Single positivity conditions for spinless fermions on a graph of six sites and seven bonds

The c are fermion operators, and n = c†c. There are N particles. Enclose the lowest eigenvalue E₀ of
  (a) H = 6n₁n₂ + 6n₁n₃ + 6n₂n₃ + 6n₃n₄ + 6n₄n₅ + 6n₄n₆ + 6n₅n₆ + (c†₁c₂ + c†₁c₃ + c†₂c₃ + c†₃c₄ + c†₄c₅ + c†₄c₆ + c†₅c₆ + h.c.); N = 2
  (b) H = 2n₁n₂ + 2n₁n₃ + 2n₂n₃ + 8n₃n₄ + 2n₄n₅ + 2n₄n₆ + 2n₅n₆ − (c†₁c₂ + c†₁c₃ + c†₂c₃ + c†₃c₄ + c†₄c₅ + c†₄c₆ + c†₅c₆ + h.c.); N = 3

Bounds are rounded outwards (lower ones down, upper ones up). Percentages come from the rounded numbers as printed.

(a) H is unchanged by complex conjugation and the site permutations (1 5 2 6)(3 4) and (1 2). Average the ground state over the group that these generate, and write ≃ between operators that then have equal means. Then H ≃ 4c†₁c₂ + 8c†₁c₃ + 2c†₃c₄ + 12n₁n₂ + 24n₁n₃ + 6n₃n₄. The aim is to write this as a constant plus positive multiples of operators P with ⟨P⟩ ≥ 0. Below, |A|² is A†A. The standard conditions D, Q and G are A†A for A made of cc, c†c† and c†c, while T1 and T2 are A†A + AA† for ccc and c†cc.

With inequalities on single sites and bonds, the operators are
  P₁ = 2 − Σn ≃ 2 − 4n₁ − 2n₃ (mean 0)
  P₂ = n₁n₂ (D)
  P₃ = |n₁(1 − n₂) + c†₁c₂|² = n₁ + n₂ − 2n₁n₂ + (c†₁c₂ + h.c.) ≃ 2n₁ + 2c†₁c₂ − 2n₁n₂
  P₄ = n₁n₃ (D)
  P₅ = |n₁(1 − n₃) + c†₁c₃|² = n₁ + n₃ − 2n₁n₃ + (c†₁c₃ + h.c.) ≃ n₁ + n₃ + 2c†₁c₃ − 2n₁n₃
  P₆ = n₃n₄ (D)
  P₇ = (1 − n₃)(1 − n₄) = 1 − n₃ − n₄ + n₃n₄ ≃ 1 − 2n₃ + n₃n₄ (Q)
  P₈ = |n₃(1 − n₄) + c†₃c₄|² = n₃ + n₄ − 2n₃n₄ + (c†₃c₄ + h.c.) ≃ 2n₃ + 2c†₃c₄ − 2n₃n₄
Then H ≃ 2P₁ + 16P₂ + 2P₃ + 32P₄ + 4P₅ + 7P₆ + P₇ + P₈ − 5, so E₀ ≥ −5.

Allowing triangles too, the new operators are
  P₉ = |c₁ + c₂ + c₃|² = n₁ + n₂ + n₃ + (c†₁c₂ + c†₁c₃ + c†₂c₃ + h.c.) ≃ 2n₁ + n₃ + 2c†₁c₂ + 4c†₁c₃
  P₁₀ = n₁n₂n₃ + (1 − n₁)(1 − n₂)(1 − n₃) = 1 − n₁ − n₂ − n₃ + n₁n₂ + n₁n₃ + n₂n₃ ≃ 1 − 2n₁ − n₃ + n₁n₂ + 2n₁n₃ (T1)
Then H ≃ 10P₂ + 20P₄ + 7P₆ + P₇ + P₈ + 2P₉ + 2P₁₀ − 3, so E₀ ≥ −3.

For an upper bound, take the product (unnormalized; a ket lists its sites' occupations, and its own creation operators stand in the order of those sites):
  |10⟩ − |01⟩ on sites 1 and 2, with ⟨c†₁c₂⟩ = −1/2, ⟨n₁n₂⟩ = 0, ⟨n₁⟩ = ⟨n₂⟩ = 1/2
  |1000⟩ − 6|0100⟩ + 3|0010⟩ + 3|0001⟩ on sites 3, 4, 5 and 6, with ⟨c†₃c₄⟩ = −6/55, ⟨c†₄c₅⟩ = ⟨c†₄c₆⟩ = −18/55, ⟨c†₅c₆⟩ = 9/55, ⟨n₃⟩ = 1/55, ⟨n₃n₄⟩ = ⟨n₄n₅⟩ = ⟨n₄n₆⟩ = ⟨n₅n₆⟩ = 0
The blocks are created one after another. Between two of them, hopping has mean 0, and densities are independent. This gives 2·(−1/2) + 2·(−6/55) + 4·(−18/55) + 2·(9/55) = −11/5 from the hopping and 12·(1/2)·(1/55) = 6/55 from the interaction. So ⟨H⟩ = −23/11 ≤ −2.0909.

Hence −3 ≤ E₀ ≤ −2.0909, a gap of 41% of the energy that the trial state gains by hopping (2.2). Numerically (uncertified) E₀ ≈ −2.0988, so the lower bound has over 99% of the slack.

(b) Average as before. Then H ≃ −4c†₁c₂ − 8c†₁c₃ − 2c†₃c₄ + 4n₁n₂ + 8n₁n₃ + 8n₃n₄.

With inequalities on single sites and bonds, the operators are
  P₁ = n₁n₂ (D)
  P₂ = (1 − n₁)(1 − n₂) = 1 − n₁ − n₂ + n₁n₂ ≃ 1 − 2n₁ + n₁n₂ (Q)
  P₃ = |n₁(1 − n₂) − c†₁c₂|² = n₁ + n₂ − 2n₁n₂ − (c†₁c₂ + h.c.) ≃ 2n₁ − 2c†₁c₂ − 2n₁n₂
  P₄ = n₁n₃ (D)
  P₅ = (1 − n₁)(1 − n₃) = 1 − n₁ − n₃ + n₁n₃ (Q)
  P₆ = |n₁(1 − n₃) − c†₁c₃|² = n₁ + n₃ − 2n₁n₃ − (c†₁c₃ + h.c.) ≃ n₁ + n₃ − 2c†₁c₃ − 2n₁n₃
  P₇ = n₃n₄ (D)
  P₈ = |n₃(1 − n₄) − c†₃c₄|² = n₃ + n₄ − 2n₃n₄ − (c†₃c₄ + h.c.) ≃ 2n₃ − 2c†₃c₄ − 2n₃n₄
Then H ≃ 7P₁ + P₂ + 2P₃ + 10P₄ + 6P₅ + 4P₆ + 10P₇ + P₈ − 7, so E₀ ≥ −7.

Allowing triangles too, the new operators are
  P₉ = Σn − 3 ≃ −3 + 4n₁ + 2n₃ (mean 0)
  P₁₀ = (1 − n₃)(1 − n₄) = 1 − n₃ − n₄ + n₃n₄ ≃ 1 − 2n₃ + n₃n₄ (Q)
  P₁₁ = |c†₁ + c†₂ + c†₃|² = 3 − n₁ − n₂ − n₃ − (c†₁c₂ + c†₁c₃ + c†₂c₃ + h.c.) ≃ 3 − 2n₁ − n₃ − 2c†₁c₂ − 4c†₁c₃
  P₁₂ = n₁n₂n₃ + (1 − n₁)(1 − n₂)(1 − n₃) = 1 − n₁ − n₂ − n₃ + n₁n₂ + n₁n₃ + n₂n₃ ≃ 1 − 2n₁ − n₃ + n₁n₂ + 2n₁n₃ (T1)
Then H ≃ 9P₇ + P₈ + 3P₉ + P₁₀ + 2P₁₁ + 4P₁₂ − 2, so E₀ ≥ −2.

For an upper bound, take the state:
  |101100⟩ + 5|101010⟩ + 5|101001⟩ + 5|100110⟩ + 5|100101⟩ + |011100⟩ + 5|011010⟩ + 5|011001⟩ + 5|010110⟩ + 5|010101⟩ + |001110⟩ + |001101⟩ on sites 1, 2, 3, 4, 5 and 6, with ⟨c†₁c₂⟩ = ⟨c†₅c₆⟩ = 101/204, ⟨c†₁c₃⟩ = ⟨c†₂c₃⟩ = ⟨c†₄c₅⟩ = ⟨c†₄c₆⟩ = 5/102, ⟨c†₃c₄⟩ = 25/51, ⟨n₁n₂⟩ = ⟨n₅n₆⟩ = 0, ⟨n₁n₃⟩ = ⟨n₂n₃⟩ = ⟨n₄n₅⟩ = ⟨n₄n₆⟩ = 1/4, ⟨n₃n₄⟩ = 1/51
This gives −4·(101/204) − 8·(5/102) − 2·(25/51) = −57/17 from the hopping and 8·(1/4) + 8·(1/51) = 110/51 from the interaction. So ⟨H⟩ = −61/51 ≤ −1.1960.

Hence −2 ≤ E₀ ≤ −1.1960, a gap of 24% of the energy that the trial state gains by hopping (3.353). Numerically E₀ ≈ −1.1962, so the lower bound has over 99% of the slack.